Raising a lower bound a few operators at a time: 10 electrons in 7 orbitals of 1,2-difluoroethane with its C3–H8 bond stretched to 2.20 Å

1,2-difluoroethane (C₂H₄F₂, SMILES FCCF, with its heavy atoms numbered from the left), with its C3–H8 bond stretched from 1.09 to 2.20 Å. Bond lengths in Å: C3–F4 1.37. We keep 10 electrons in 7 atom-centred combinations of RHF/6-31G orbitals, and freeze the other 24. They are 1 = s(F4), 2 = sp(C3→F4), 3 = sp(F4→C3), 4 = p(F4), 5 = p′(F4), 6 = sp(C3→H8), 7 = s(H8).

Let a_p and b_p remove an up and a down electron from orbital p, and E_pq = a_p†a_q + b_p†b_q. Then H = Σ h_pq E_pq + ½ Σ (pq|rs) (E_pq E_rs − δ_qr E_ps) is defined by these rounded integrals, with h_pq = h_qp and (pq|rs) = (qp|rs) = (rs|pq). Any others are set to zero. That can drop small repulsion integrals, apart from their mean field, which we add to h. With that and the rounding, this H is only a model of the active space. Energies are in millihartree.
h11 = −7074, h22 = −4236, h33 = −7196, h44 = −6574, h55 = −6618, h66 = −3513, h77 = −2250, h12 = −278, h13 = −464, h14 = −2, h15 = 17, h16 = 20, h17 = −7, h23 = −471, h24 = 14, h25 = 4, h26 = −179, h27 = −21, h34 = −17, h35 = 23, h36 = 93, h37 = 26, h46 = −13, h47 = 3, h56 = 53, h57 = −6, h67 = −18
(11|11) = 994, (11|22) = 385, (11|33) = 810, (11|44) = 850, (11|55) = 859, (11|66) = 293, (11|77) = 172, (22|22) = 738, (22|33) = 533, (22|44) = 432, (22|55) = 431, (22|66) = 578, (22|77) = 234, (33|33) = 1145, (33|44) = 877, (33|55) = 885, (33|66) = 375, (33|77) = 192, (44|44) = 898, (44|55) = 816, (44|66) = 323, (44|77) = 181, (55|55) = 915, (55|66) = 326, (55|77) = 184, (66|66) = 644, (66|77) = 289, (77|77) = 629
(12|12) = 12, (13|13) = 70, (14|14) = 145, (15|15) = 148, (16|16) = 2, (23|23) = 16, (24|24) = 7, (25|25) = 6, (26|26) = 52, (34|34) = 81, (35|35) = 81, (36|36) = 2, (45|45) = 45, (56|56) = 2, (67|67) = 7
(11|12) = 48, (11|13) = −56, (11|15) = 3, (11|16) = 2, (11|17) = 2, (11|23) = −21, (11|24) = −2, (11|26) = 12, (11|27) = 3, (11|34) = 2, (11|36) = −17, (11|37) = −4, (11|56) = 13, (11|67) = −6, (22|12) = −51, (22|13) = 44, (22|16) = −3, (22|23) = 34, (22|26) = 16, (22|56) = −5, (22|67) = −25, (33|12) = 8, (33|13) = 93, (33|16) = −3, (33|23) = 8, (33|24) = −2, (33|26) = 19, (33|27) = 3, (33|34) = 4, (33|35) = −3, (33|36) = −23, (33|37) = −6, (33|56) = 3, (33|67) = −11, (44|12) = 25, (44|13) = 38, (44|14) = 2, (44|23) = −5, (44|24) = −2, (44|26) = 15, (44|27) = 3, (44|34) = 4, (44|35) = −2, (44|36) = −17, (44|37) = −4, (44|56) = 7, (44|67) = −7, (55|12) = 25, (55|13) = 38, (55|15) = −2, (55|23) = −5, (55|24) = −2, (55|26) = 15, (55|27) = 4, (55|34) = 3, (55|35) = −3, (55|36) = −18, (55|37) = −4, (55|56) = 8, (55|67) = −7, (66|12) = −39, (66|13) = 28, (66|15) = −5, (66|16) = −5, (66|23) = 8, (66|25) = −5, (66|26) = 22, (66|27) = −2, (66|35) = −5, (66|36) = 6, (66|56) = 5, (66|67) = −16, (77|12) = −8, (77|13) = 8, (77|15) = −9, (77|16) = −2, (77|17) = −3, (77|25) = −6, (77|26) = 10, (77|27) = −4, (77|35) = −6, (77|36) = 2, (77|37) = 2, (77|56) = 3, (77|57) = −7, (77|67) = −9
(12|13) = −15, (12|23) = −5, (12|67) = 3, (13|16) = −2, (13|23) = 10, (13|36) = −2, (13|56) = −2, (14|24) = 13, (14|34) = 58, (15|16) = 7, (15|25) = 13, (15|26) = −11, (15|35) = 59, (15|36) = −2, (15|56) = −2, (16|26) = −7, (16|35) = 3, (23|26) = 4, (23|56) = −4, (24|34) = 6, (25|26) = −8, (25|35) = 5, (25|36) = −2, (26|27) = −5, (26|34) = 2, (26|35) = −13, (34|46) = −2, (35|36) = −2, (35|56) = −2

E₀ is the lowest energy of this finite-basis H for 10 electrons with total spin 0. ⟨H⟩ is linear in the moments γ_pq = ⟨E_pq⟩ and Γ(pq|rs) = ⟨E_pq E_rs⟩ − δ_qr γ_ps, the spin-free one- and two-electron reduced density matrices (RDMs). As H is real, we can take the state to be real, with γ_pq = γ_qp and Γ(pq|rs) = Γ(rs|pq) = Γ(qp|sr). Minimizing ⟨H⟩ over all values of the moments that meet a chosen set of necessary conditions is a semidefinite program, and gives a lower bound (the variational 2-RDM method, or bootstrap).

Our operators are the excitations E_pq, the triplet excitations M_pq = √6 b_p†a_q, the singlet pairs S_pq = b_q a_p + b_p a_q, the triplet pairs T_pq = √6 a_q a_p, the hole pairs S† and T†, and c_p = √2 a_p and c†. The square roots only clear fractions. Averaging a state over all directions of its spin leaves γ and Γ unchanged, so we always do so, for trial states too. Then γ and Γ determine the averages of our operators' products. Normal ordering gives
⟨S_pq†S_rs⟩ = Γ(pr|qs) + Γ(ps|qr)
⟨T_pq†T_rs⟩ = Γ(pr|qs) − Γ(ps|qr)
For holes, add 2δ_pq w_rs + 2δ_rs w_pq − δ_ps w_rq − δ_rq w_ps to each Γ(pq|rs), where w = δ − γ.

The N-representability conditions that we impose are:
- Sum rules, two for the number of electrons and one for the total spin: Σ γ_pp = 10, Σ_r Γ(pq|rr) = 9γ_pq and Σ_r Γ(pr|rq) = −3γ_pq.
- Box bounds: 0 ≤ γ_pp ≤ 2, 0 ≤ Γ(pp|qq) ≤ 4, and any other γ is within ±1 and Γ within ±2.
- ⟨A†A⟩ ≥ 0 for each single operator A above.
- The square O†O has ⟨O†O⟩ ≥ 0 for every real combination O of the operators in a chosen basis, so that their moment matrix ⟨A†B⟩ is positive semidefinite. It has a block for each type of operator, and the constant 1 counts as type E. Complete blocks give the P (S, T), Q (S†, T†) and G (E, M) conditions.

This H is small enough to diagonalize, so we do that first. To make a trial state, we take the main kets of the exact lowest state, and optimize and round their amplitudes. This trial state, which we don't normalize, gives an upper bound. In its kets, pq creates the singlet pair a_p†b_q† + a_q†b_p†, and pp creates a_p†b_p†.
ψ = 100|11 33 44 55 67⟩ + 79|11 23 44 55 67⟩ + 47|11 33 44 55 77⟩ + 45|11 33 44 55 66⟩ + 41|11 23 44 55 77⟩ + 39|11 22 44 55 67⟩ + 33|11 23 44 55 66⟩ + 31|11 33 44 57 66⟩ + 23|11 22 44 55 77⟩ + 16|11 23 44 57 66⟩ − 16|11 33 44 56 77⟩ + 15|11 22 44 55 66⟩ − 9|11 23 44 56 77⟩ − 7|11 37 44 55 66⟩ + 6|11 22 44 57 66⟩ − 5|11 22 37 44 55⟩ − 4|11 22 44 56 77⟩ + 4|11 27 33 44 55⟩ − 4|11 33 47 55 66⟩ + 4|11 36 44 55 77⟩ − 4|12 33 44 55 77⟩ + 4|17 33 44 55 66⟩ + 3|11 26 37 44 55⟩ − 3|11 27 33 44 56⟩ − 3|11 27 44 55 66⟩ − 3|12 33 44 55 67⟩ − 3|13 22 44 55 67⟩ − 3|16 33 44 55 77⟩ − 3|22 33 44 55 67⟩ − 2|11 22 33 44 67⟩ − 2|11 22 33 55 67⟩ + 2|11 22 37 44 56⟩ − 2|11 23 47 55 66⟩ + 2|11 26 44 55 77⟩ + 2|11 33 44 66 77⟩ + 2|11 33 46 55 77⟩ + 2|12 33 44 57 66⟩ − 2|13 22 44 55 66⟩ + 2|17 23 44 55 66⟩ − 2|22 33 44 55 77⟩ + |11 23 46 55 77⟩ − |13 22 44 57 66⟩ − |16 23 44 55 77⟩ − |17 26 33 44 55⟩
Its energy is U ≈ −34012.940, and its correlation energy, counted from the determinant of its most occupied natural orbitals, is 86. The orbitals hold 2.00, 0.63, 1.37, 2.00, 1.94, 1.02 and 1.04 electrons. By the gap we mean U minus the lower bound, and by a gain or loss a rise or fall of the lower bound. We also solve with complete blocks beforehand, and use that bound and E₀ to judge our progress and decide when to stop.

We start with these operators in the basis:
Complete blocks: E, M
The bound is then −34025.13.

At each step we look for single operators or small groups that would rule out the current minimizer, and shortlist them, mainly by cheap estimates that use ψ. We try each candidate by solving again, and keep the one that raises the bound most per operator. Those that we show or work through are picked afterwards: the winner, and a sample that favours large gains and violations. Choices are made before rounding, and ties or very near ties are broken arbitrarily. Gains, losses and computed bounds follow from the rounded gaps, so a very small gain or loss shows as zero. Moments, matrix entries, weights and other diagnostics are each rounded from unrounded values, so they can disagree in the last digits, or show as zero when small. Numbers are computed in floating point unless they are called proved. Proved bounds are rounded outwards, and the windows between them come from the printed numbers, as do percentages. By the minimizer we mean the optimal moments, taken near their analytic centre if they aren't unique.

The dual solution is a certificate: it writes ⟨H⟩ as the bound plus nonnegative terms, such as weighted squares. A term's slack is its value in ψ, so the slacks add up to the gap and show where the bound, or ψ, falls short. In a tight certificate, an operator's square can therefore have a large weight only if the operator nearly annihilates ψ. A certificate's split into squares isn't unique, so squares that we quote in different places can come from different splits.

Step 1. The gap is 12.19. We try 13 candidates, and show 9.
Slack in each block or other part of the certificate, leaving out any that rounds to zero: single operators 0.5, E 6.5, M 5.2.
Terms with most slack, taking at most one from each block: the square of E62 − 0.88 E15 − 0.77 E53 − 1.24 + … with weight 54 has 2.2; the square of M52 − 0.95 M36 − 0.7 M32 + 0.62 M15 + … with weight 14 has 1.6.
(a) The minimizer has Γ(55|55) = 1.836 (1.87 in ψ), Γ(35|35) = −0.029 (−0.005 in ψ; coefficient 81 in ⟨H⟩, counting every term with this moment), Γ(13|13) = −0.029 (−0.009 in ψ; coefficient 70 in ⟨H⟩), γ11 = 1.992, γ33 = 1.37, γ55 = 1.918, Γ(11|11) = 1.985, Γ(15|15) = −0.007 and Γ(33|33) = 0.86. For O = S11† + S55† + 0.4 S33†,
⟨O†O⟩ = [4 − 4γ11 + 2Γ(11|11)] + [4 − 4γ55 + 2Γ(55|55)] + 0.16[4 − 4γ33 + 2Γ(33|33)] + 4Γ(15|15) + 1.6Γ(13|13) + 1.6Γ(35|35) = 0.002 + 0.000 + 0.038 − 0.028 − 0.046 − 0.046 = −0.080, against 0.022 in ψ.
Adding S11†, S33† and S55† gains 2.65.
(b) The minimizer has γ22 = 0.649 (0.632 in ψ) and γ25 = 0.025 (0.019 in ψ; coefficient 8 in ⟨H⟩). For A = T23† and B = T35†,
⟨A†A⟩ = 6 − 3γ22 − 3γ33 + Γ(22|33) − Γ(23|32) = 0
⟨A†B⟩ = 3γ25 + Γ(23|35) − Γ(25|33) = 0.028, ⟨B†B⟩ = 6 − 3γ33 − 3γ55 + Γ(33|55) − Γ(35|53) = 0.046
So O = A − 0.5B has ⟨O†O⟩ = −0.017, against 0.0017 in ψ.
Adding T23† and T35† gains 0.62.
(c) The minimizer has γ22 = 0.649 (0.632 in ψ). For A = T23† and B = T36†,
⟨A†A⟩ = 6 − 3γ22 − 3γ33 + Γ(22|33) − Γ(23|32) = 0
⟨A†B⟩ = 3γ26 + Γ(23|36) − Γ(26|33) = 0.12, ⟨B†B⟩ = 6 − 3γ33 − 3γ66 + Γ(33|66) − Γ(36|63) = 0.94
So O = A − 0.1B has ⟨O†O⟩ = −0.015, against 0.0014 in ψ.
Adding T23† and T36† gains 0.70.
Gains from other candidates: S11† and S23† → 0.67; S11† and S33† → 1.39; S11†, S66† and S67† → 0.26; S33†, S44† and S55† → 1.83; T23† and T25† → 0.67; T23†, T36† and T67† → 0.80.
We keep S11†, S33† and S55†. To see why S11† and S33† go together, note that S11†|22 33 44 55 67⟩ = S33†|11 22 44 55 67⟩. These kets have amplitudes −3 and 39 in ψ, so they cancel in S11† + 0.077 S33†. Its square averages to 0.00014 in ψ, against 0.0014 for S11† alone. The new certificate has S33† in the square of S11† + 0.47 S55† + 0.14 S33†, with weight 194, and its cross terms with S33† supply 51 of the coefficient 81 of Γ(35|35) in ⟨H⟩.

In tables, O combines the new operators, and perhaps some already in the basis, so that its square has a negative average at the minimizer.

Step 2. The gap is 9.54. We try 32 candidates, and show 7.
The off-diagonal moments that lower the minimizer's energy most, relative to ψ, are γ26 = 0.071 (0.056 in ψ; coefficient −358 in ⟨H⟩), γ12 = 0.010 (0.001 in ψ; coefficient −556 in ⟨H⟩) and Γ(26|26) = −0.09 (0.00 in ψ; coefficient 52 in ⟨H⟩).
The minimizer has Γ(55|55) = 1.845 (1.872 in ψ). For A = S55†, B = S33† and C = S22†,
⟨A†A⟩ = 4 − 4γ55 + 2Γ(55|55) = 0.0016
⟨A†B⟩ = 2Γ(35|35) = −0.0194, ⟨B†B⟩ = 4 − 4γ33 + 2Γ(33|33) = 0.235
⟨A†C⟩ = 2Γ(25|25) = −0.034, ⟨B†C⟩ = 2Γ(23|23) = 0.616, ⟨C†C⟩ = 4 − 4γ22 + 2Γ(22|22) = 1.69
So O = A + 0.5B − 0.17C has ⟨O†O⟩ = −0.0034, against 0.0027 in ψ.
Adding S22† gains 0.16.
Other candidates:
add | O | ⟨O†O⟩ | in ψ | gain
S44† | S44† + 0.3 S33† | −0.018 | 0.017 | 1.32
S44†, S66†, S67† | S44† + S66† + 0.6 S33† + 0.5 S67† | −0.20 | 0.086 | 1.73
S66† | S11† + 0.1 S33† + 0.09 S66† | −0.0023 | 0.0036 | 0.09
T23†, T25† | T23† + 0.3 T25† | −0.015 | 0.0025 | 0.62
T23†, T36† | T23† − 0.1 T36† | −0.014 | 0.0014 | 0.65
T23†, T36†, T67† | T23† + 0.2 T67† − 0.1 T36† | −0.016 | 0.0018 | 0.74
We keep S44†, which puts a singlet pair into p(F4). Since S44† puts an electron into the nearly full p(F4), it nearly annihilates ψ, and its square averages to only 0.0005 there. The new certificate has S44† in the square of S44† + 0.25 S11† + 0.1 S33† + 0.08 S55†, with weight 144, and its cross terms with S44† supply 58 of the coefficient 81 of Γ(34|34) in ⟨H⟩.

Step 3. The gap is 8.22. We try 31 candidates, and show 4.
Terms with most slack: the square of E15 − 0.98 E62 + 0.85 E53 + 0.82 + … with weight 60 has 1.9; the square of M36 − M52 + 0.94 M62 − 0.58 M53 + … with weight 11 has 1.3.
Gains from some candidates: S22, S23, S56 and S66 → 0.64; S22†, S23†, S66† and S67† → 1.01; S23†, S66† and S67† → 0.74; T23† and T36† → 0.39.
A larger group can help where its members can't. So when progress is slow, we may also add many of a block's operators at once, and repeatedly drop those that the certificate needs least. Of the groups along the way that are small enough for one step (never over 14) and keep over 15% of the gain that the pruning starts with, we take the one that gains most per operator. Blocks that are hardly violated or lack fewer than four operators are left out. A dash means that the operators added gain too little to be worth pruning, or that pruning left no such group.
block | lowest eigenvalue if complete | missing operators | gain from all | group left by pruning | its gain | per operator
S | −0.12 | 28 | 2.02 | S22, S23, S56, S66, S67 | 1.14 | 0.23
S† | −0.094 | 24 | 2.70 | S13†, S22†, S23†, S26†, S35†, S36†, S66†, S67†, S77† | 2.03 | 0.23
T† | −0.015 | 21 | 1.96 | T15†, T23†, T35† | 0.73 | 0.24
We keep S22†, S23†, S66† and S67†.

Step 4. The gap is 7.21. We try 26 candidates, and show 7.
The minimizer has Γ(26|26) = −0.06 (0.00 in ψ; coefficient 52 in ⟨H⟩) and γ46 = 0.036 (0.029 in ψ; coefficient −26 in ⟨H⟩). For A = S66†, B = S46†, C = S67† and D = S22†,
⟨A†A⟩ = 4 − 4γ66 + 2Γ(66|66) = 0.3885
⟨A†B⟩ = −2γ46 + 2Γ(46|66) = −0.01835, ⟨B†B⟩ = 2 − γ44 − γ66 + Γ(44|66) + Γ(46|64) = 0.0015
⟨A†C⟩ = −2γ67 + 2Γ(66|67) = −0.7502, ⟨B†C⟩ = −γ47 + Γ(46|67) + Γ(47|66) = 0.0338, ⟨C†C⟩ = 2 − γ66 − γ77 + Γ(66|77) + Γ(67|76) = 1.5118
⟨A†D⟩ = 2Γ(26|26) = −0.1277, ⟨B†D⟩ = 2Γ(24|26) = 0.0013, ⟨C†D⟩ = 2Γ(26|27) = −0.078, ⟨D†D⟩ = 4 − 4γ22 + 2Γ(22|22) = 1.71
So O = A + 0.8B + 0.48C + 0.1D has ⟨O†O⟩ = −0.0015, against 0.028 in ψ.
Adding S46† gains 0.00.
Other candidates:
add | O | ⟨O†O⟩ | in ψ | gain
S13† | S13† − S66† − 0.5 S67† − 0.1 S22† | −0.013 | 0.018 | 0.25
S35† | S35† − 0.7 S66† − 0.36 S67† | −0.020 | 0.0074 | 0.19
S35†, S77† | S35† − S77† − 0.4 S67† | −0.037 | 0.014 | 0.33
S45† | S45† − 0.9 S66† − 0.45 S67† − 0.1 S22† | −0.0092 | 0.026 | 0.00
S77† | S77† + 0.8 S67† + 0.7 S66† + 0.3 S33† | −0.027 | 0.026 | 0.18
T23†, T36† | T23† − 0.1 T36† | −0.0075 | 0.0014 | 0.27
We keep S13†, which puts a singlet pair into s(F4) and sp(F4→C3). Since S13† puts an electron into the nearly full s(F4), it nearly annihilates ψ, and its square averages to only 0.0017 there. The new certificate has S13† in the square of S13† + 0.85 S33† + 0.63 S23† − 0.15 S11† + …, with weight 91, and its cross terms with S13† supply −255 of the coefficient −928 of γ13 in ⟨H⟩.

Step 5. The gap is 6.96. We try 43 candidates, and show 7.
Slack by part: single operators 0.1, E 4.1, M 2.5, S† 0.3.
Off the diagonal, the energy is lowered most by Γ(26|26) = −0.06 (0.00 in ψ; coefficient 52 in ⟨H⟩), γ26 = 0.065 (0.056 in ψ; coefficient −358 in ⟨H⟩), γ12 = 0.007 (0.001 in ψ; coefficient −556 in ⟨H⟩) and γ56 = −0.259 (−0.241 in ψ; coefficient 106 in ⟨H⟩).
Gains from some candidates: S22, S23 and S66 → 0.35; S35† → 0.20; S57† → 0.02; S77† → 0.15; T15† and T26† → 0.12; T23† and T26† → 0.28; T23† and T36† → 0.36.
We again try pruning whole blocks.
block | lowest eigenvalue if complete | missing operators | gain from all | group left by pruning | its gain | per operator
S | −0.11 | 28 | 1.67 | S22, S23, S56, S66, S67 | 1.01 | 0.20
S† | −0.042 | 19 | 1.44 | S26†, S35†, S36†, S77† | 0.77 | 0.19
T | −0.00035 | 21 | 0.00 | – | – | –
T† | −0.016 | 21 | 1.53 | T15†, T23†, T25†, T26†, T35† | 0.88 | 0.18
We keep S22, S23, S56, S66 and S67.

Step 6. The gap is 5.95. We try 31 candidates.
Terms with most slack: the square of E66 + 0.84 E77 − 0.78 E33 − 1.41 + … with weight 160 has 0.9; the square of M33 + 0.43 M22 − 0.36 M32 + 0.31 M23 + … with weight 147 has 0.7.
As a check, we then solve for each operator not yet in block S, with these gains: S11 → 0.02; S12 → 0.06; S13 → 0.05; S14 → 0.00; S15 → 0.00; S16 → 0.01; S17 → 0.01; S24 → 0.00; S25 → 0.00; S26 → 0.15; S27 → 0.07; S33 → 0.10; S34 → 0.00; S35 → 0.01; S36 → 0.12; S37 → 0.06; S44 → 0.01; S45 → 0.00; S46 → 0.02; S47 → 0.01; S55 → 0.11; S57 → 0.00; S77 → 0.04.
And for each not yet in block S†: S12† → 0.01; S14† → 0.00; S15† → 0.04; S16† → 0.02; S17† → 0.00; S24† → 0.02; S25† → 0.04; S26† → 0.08; S27† → 0.01; S34† → 0.01; S35† → 0.19; S36† → 0.05; S37† → 0.02; S45† → 0.01; S46† → 0.01; S47† → 0.00; S56† → 0.06; S57† → 0.02; S77† → 0.08.
The best of these is also the best of our candidates. We keep S35†, which puts a singlet pair into sp(F4→C3) and p′(F4).

Step 7. The gap is 5.76. We try 48 candidates, and show 9.
(a) The minimizer has γ22 = 0.638 (0.632 in ψ). For A = T23† and B = T36†,
⟨A†A⟩ = 6 − 3γ22 − 3γ33 + Γ(22|33) − Γ(23|32) = 0.002
⟨A†B⟩ = 3γ26 + Γ(23|36) − Γ(26|33) = 0.097, ⟨B†B⟩ = 6 − 3γ33 − 3γ66 + Γ(33|66) − Γ(36|63) = 0.91
So O = A − 0.1B has ⟨O†O⟩ = −0.0083, against 0.0014 in ψ.
Adding T23† and T36† gains 0.26.
(b) The minimizer has Γ(27|36) = 0.04 (0.00 in ψ; coefficient 0 in ⟨H⟩) and γ22 = 0.638 (0.632 in ψ). For A = T23†, B = T67† and C = T25†,
⟨A†A⟩ = 6 − 3γ22 − 3γ33 + Γ(22|33) − Γ(23|32) = 0.002
⟨A†B⟩ = Γ(26|37) − Γ(27|36) = −0.016, ⟨B†B⟩ = 6 − 3γ66 − 3γ77 + Γ(66|77) − Γ(67|76) = 0.012
⟨A†C⟩ = −3γ35 + Γ(22|35) − Γ(23|52) = −0.043, ⟨B†C⟩ = Γ(26|57) − Γ(27|56) = 0.02, ⟨C†C⟩ = 6 − 3γ22 − 3γ55 + Γ(22|55) − Γ(25|52) = 0.17
So O = A + 0.5B + 0.2C has ⟨O†O⟩ = −0.017, against 0.0027 in ψ.
Adding T23†, T25† and T67† gains 0.44.
Gains from other candidates: S26 → 0.15; S77 → 0.04; S16† → 0.09; S57† → 0.02; S77† → 0.08; T15† and T25† → 0.09; T23†, T36† and T67† → 0.44.
We keep T23†, T25† and T67†. Note that T23†|11 37 44 55 66⟩ = T25†|11 33 44 57 66⟩. These kets have amplitudes −7 and 31 in ψ, so they cancel in T23† + 0.23 T25†. Its square averages to 0.0014 in ψ, against 0.0084 for T23† alone. The new certificate has T25† in the square of T23† + 0.22 T25† + 0.18 T67†, with weight 67.

At step 7 we also tried adding many operators at once and pruning them, but got no better small group. With 18 operators added, the bound is −34018.26 and the gap is 5.32. We stop here to keep the program small.

Gains from completing one block: S → 0.56; S† → 0.95; T → 0.00; T† → 0.86.
Completing every block, which gives all of P, Q and G, would leave a gap of 3.00. Adding the T1 and T2 conditions as well, ⟨O†O + OO†⟩ ≥ 0 for every cubic O, would leave 1.463.

To see which of the first 6 choices still matter, we take each out of the final basis in turn:
operators | gain when added | loss if removed now
S11†, S33†, S55† | 2.65 | 3.72
S44† | 1.32 | 1.00
S22†, S23†, S66†, S67† | 1.01 | 1.27
S13† | 0.25 | 0.35
S22, S23, S56, S66, S67 | 1.01 | 0.93
S35† | 0.19 | 0.25

The sum-of-squares certificate for the conditions that we chose, rounded to rational numbers and verified in exact arithmetic, proves E₀ ≥ −34018.27. These are some of its main squares:
weight | operator | slack
437 | E77 + 0.46 E66 − 0.33 E33 − 1.36 + … | 0.6
199 | S13† + 0.53 S33† + 0.33 S23† + 0.27 S44† + … | 0.04
189 | E66 + 0.7 E22 + 0.56 E32 − 1.57 + … | 0.5
130 | M33 + 0.5 M13 + 0.47 M11 − 0.44 M32 + … | 0.4
122 | E15 − 0.31 E36 − 0.29 E62 − 0.41 + … | 0.4
25 | S23† + 0.86 S33† + 0.45 S22† − 0.43 S35† + … | 0.1
The operator S33† + 0.7 S23† puts an electron into the bonding combination of sp(F4→C3) and sp(C3→F4), φ3 + 0.7φ2 (where φ_p is orbital p), which already holds 1.98 electrons. So its square averages to only 0.041 in ψ, against 0.25 for S33† alone.

With the trial state, we have proved −34018.27 ≤ E₀ ≤ −34012.94, a window of 5.33, or 6.2% of ψ's correlation energy. Our earlier diagonalization gave E₀ ≈ −34014.38, so the lower bound is off by 3.89 and the upper by 1.44.